First stop band for sound in a laminate of five layers

Longitudinal waves cross an infinite laminate of period 1, obeying −(p u′)′ = λ w u with λ = (2πν)². Its layers have thicknesses d = 0.15, 0.4, 0.1, 0.2 and 0.15, moduli p = 10, 2, 2, 20 and 50, and densities w = 8, 12, 1, 2 and 1.5. Bound the frequencies ν₁ and ν₂ at the edges of the first gap.

Bounds are rounded outwards (lower ones down, upper ones up). Percentages come from the printed numbers, and those after “at least” are rounded down.

The edges are the two lowest antiperiodic eigenvalues λⱼ = 1/xⱼ, and by Hadamard's theorem the period's transfer matrix has (2 + tr T)/4 = Π(1 − λxⱼ). A layer with r = d/p, m = wd and φ² = λrm multiplies (u, pu′) by [[cos φ, r sin φ/φ], [−λm sin φ/φ, cos φ]]. The running product T is a power series with exact rational coefficients, shown here cut short and rounded:

through layer | r | m | T₁₁ | T₁₂ | T₂₁ | T₂₂
1 | 0.015 | 1.2 | 1 − 0.009λ + 0.0000135λ² | 0.015 − 0.000045λ | −1.2λ + 0.0036λ² | 1 − 0.009λ + 0.0000135λ²
2 | 0.2 | 4.8 | 1 − 0.729λ + 0.0818535λ² | 0.215 − 0.041045λ | −6λ + 1.3908λ² | 1 − 0.561λ + 0.0544695λ²
3 | 0.05 | 0.1 | 1 − 1.0315λ + 0.15347λ² | 0.265 − 0.069674λ | −6.1λ + 1.4788λ² | 1 − 0.585λ + 0.059995λ²
4 | 0.01 | 0.4 | 1 − 1.0945λ + 0.17036λ² | 0.275 − 0.076061λ | −6.5λ + 1.9039λ² | 1 − 0.693λ + 0.089106λ²
5 | 0.003 | 0.225 | 1 − 1.1143λ + 0.17644λ² | 0.278 − 0.078233λ | −6.725λ + 2.1523λ² | 1 − 0.75521λ + 0.10646λ²

The full, unrounded product has
(2 + tr T)/4 ≈ 1 − 0.4673875 λ + 0.07072584 λ² − 0.004121290 λ³ + 0.0001253897 λ⁴ − 2.336103×10⁻⁶ λ⁵ + …

The xⱼ are the Green's operator's eigenvalues, all positive, and Newton's identities give its traces sₙ = Σ xⱼⁿ:
s₁ = Σr Σm/4 = 0.278×6.725/4 = 0.4673875
s₂ ≈ 0.4673875 s₁ − 0.07072584 × 2 ≈ 0.07699940
s₃ ≈ 0.4673875 s₂ − 0.07072584 s₁ + 0.004121290 × 3 ≈ 0.01529605
s₄ ≈ 0.4673875 s₃ − 0.07072584 s₂ + 0.004121290 s₁ − 0.0001253897 × 4 ≈ 0.003128016
s₅ ≈ 0.4673875 s₄ − 0.07072584 s₃ + 0.004121290 s₂ − 0.0001253897 s₁ + 2.336103×10⁻⁶ × 5 ≈ 0.0006505814

Since x₁ ≤ s₁, ν₁ ≥ 0.232 (Lyapunov, Krein). The ratio sₙ/sₙ₋₁ bounds x₁ from below, being a weighted mean of the xⱼ. Likewise the roots of (s₃ − xs₂)(s₅ − xs₄) = (s₄ − xs₃)² are Ritz values, and bound x₁ and x₂ from below. From these s₂ to s₅, x² − 0.326462x + 0.0242284 ≈ 0, so x₁ ≥ 0.21238 and x₂ ≥ 0.114. Each leaves less of s₅ for the other: x₁⁵ + x₂⁵ ≤ s₅, with x₂ ≤ x₁, gives x₁ ≤ 0.22912 and x₂ ≤ 0.186. The exact traces confirm all four. Without rounding, in terms of ν = 1/(2π√x), and ending at other traces, against a true gap of about 0.05428 (uncertified, from the roots of 2 + tr T):

last trace | ν₁ | ν₂ | share of the gap proved
1 | ≥ 0.232 | ≥ 0.329 | none
2 | [0.302, 0.393] | ≥ 0.359 | none
3 | [0.319, 0.358] | ≥ 0.360 | 3.68%
4 | [0.327, 0.352] | [0.363, 0.961] | 20.3%
5 | [0.332, 0.346] | [0.369, 0.472] | 42.4%
6 | [0.3371, 0.3399] | [0.383, 0.403] | 79.4%
7 | [0.33818, 0.33851] | [0.3910, 0.3940] | 96.7%
8 | [0.338309, 0.338344] | [0.39236, 0.39280] | 99.5%
9 | [0.3383226, 0.3383265] | [0.392571, 0.392636] | 99.9%

Nine traces take 20 ms and forbid 0.3383265 < ν < 0.392571, a band 15% as wide as its central frequency. By their upper bounds, the two edges supply at least 47% and 35% of s₁, and 70% and 29% of s₃. The travel time is Σ√(rm) ≈ 0.134 + 0.980 + 0.0707 + 0.0632 + 0.0260, so Bragg's condition gives ν ≈ 0.392, inside the gap.